Stark shift of cyclopropyl azide at 5 kV/cm

Treat cyclopropyl azide (SMILES [N-]=[N+]=NC1CC1), with the dihedral H–C–N–N near 45°, as a rigid rotor with principal axes a, b and c, ignoring nuclear spin and any torsion or inversion (whose tunnelling can average away a component of a real dipole). Its calculated dipole (B3LYP/def2-SVPD) is 2.23 D along the a axis, 0.41 D along the b axis and 0.72 D along the c axis. With no angular momentum about the field, a state is a function of the field's direction n = (x, y, z) in the frame (a, b, c). In GHz, with its rounded rotational constants, a coupling of 0.5034 per D·kV/cm and L = −i n×∇ on the unit sphere,

H = 14.4 L_x² + 2.03 L_y² + 1.91 L_z² − 5.61x − 1.03y − 1.81z.

Bound its lowest eigenvalue E, and how well 5 kV/cm orients the dipole. All claims are about this model, not about experiment.

Bounds, including derived ones and any figure marked "at least", are rounded outwards (lower ones down, upper ones up), and the field term's minimum is rounded down. Gaps and percentages come from the printed bounds.

The field term alone gives E ≥ −5.98408. To use the kinetic energy, take Barta's bound E ≥ min Hψ/ψ with ψ = exp(k·n). The linear part of this local energy is (3.94k_x − 5.61)x + (16.31k_y − 1.03)y + (16.43k_z − 1.81)z, and the rest is −14.4(n×k)_x² − 2.03(n×k)_y² − 1.91(n×k)_z². Cancelling the linear part, with k ≈ (1.42, 0.0632, 0.11), proves E ≥ −4.24. The better choice k = (0.9, 0.055, 0.096) has

Hψ/ψ ≈ −2.064x − 0.133y − 0.2327z − 0.0245x² + 0.1891xy + 0.3508xz − 1.6798y² + 0.1521yz − 1.6879z².

Add 1.766(x² + y² + z² − 1), which is zero, and complete the squares:

1.742(x + 0.05429y + 0.1007z − 0.5926)² + 0.08106(y + 0.8205z − 0.1289)² + 0.005902(z − 0.6525)² − 2.3814.

Done in exact fractions, this gives E ≥ −2.382.

From above, k = (1.07, 0.06, 0.1) has |⟨n⟩| = coth 2|k| − 1/(2|k|) = 0.562823, with |k| = 1.07634, and energy (0.562823/1.07634)(1.97·1.07² + 8.155·0.06² + 8.215·0.1² − 5.61·1.07 − 1.03·0.06 − 1.81·0.1). Hence E ≤ −2.028.

For a convergent ladder, keep the spherical harmonics up to J, and within the rest replace the field term by its minimum, about −5.98408. That lowers H and leaves only shell J + 1 coupled; higher shells lie above 1.91(J + 2)(J + 3) − 5.98408. At J = 0 the coupled levels solve E = −5.61²/[3(−2.044 − E)] − 1.03²/[3(10.326 − E)] − 1.81²/[3(10.446 − E)], and the bound is the least of all these.

J | lower | Ritz (upper) | gap/|E| | time
0 | −4.5 | 0 | 220% | 4 ms
1 | −2.17 | −1.88 | 14% | 5 ms
2 | −2.0463 | −2.0412 | 0.25% | 6 ms
3 | −2.045131 | −2.045096 | 0.0017% | 7 ms
4 | −2.0451262 | −2.0451260 | 9.8×10⁻⁶% | 6 ms

So the exponentials miss E by 16% from below and 0.84% from above, and the ladder passes them at J = 1 and J = 2. Second-order perturbation theory, −(5.61²/3.94 + 1.03²/16.31 + 1.81²/16.43)/3 = −2.751, is too low by at least 0.70. Harmonic libration about the field, with quanta 4.891 and 6.426, gives half their sum less 5.98408, or −0.326, too high by at least 1.7. Taken alone, the dipole along a gives [−1.9803, −1.9802], the dipole along b gives [−0.021666, −0.021665] and the dipole along c gives [−0.066315, −0.066314]; their sum is too low by at least 0.023.

E is concave in the field, and its slope against the relative field is −√(5.61² + 1.03² + 1.81²)⟨cos⟩, for the angle between dipole and field. At 4.95 and 5.05 kV/cm it is at least −2.01224 and −2.07816, against at most −2.04512 midway. So (−2.01224 + 2.04512)/0.01 ≤ √(5.61² + 1.03² + 1.81²)⟨cos⟩ ≤ (−2.04512 + 2.07816)/0.01, and for cyclopropyl azide ⟨cos⟩ lies in [0.5494, 0.5522]. The last Ritz state has ⟨n⟩ = (0.564, 0.031, 0.054), uncertified, for a dipole along (0.937, 0.172, 0.302). The next eigenvalue of this H, 3.94 above E without a field, lies in [4.755791, 4.755796] by the last row's matrices, which is 6.80091 to 6.80093 above it.

Gaps and ratios use the printed bounds unless stated. Intermediate decimals and uncertified values are each rounded from full precision, but the libration estimate uses the printed ones. The comparisons with E use the table's best bounds, which are tighter than the worked exponentials'.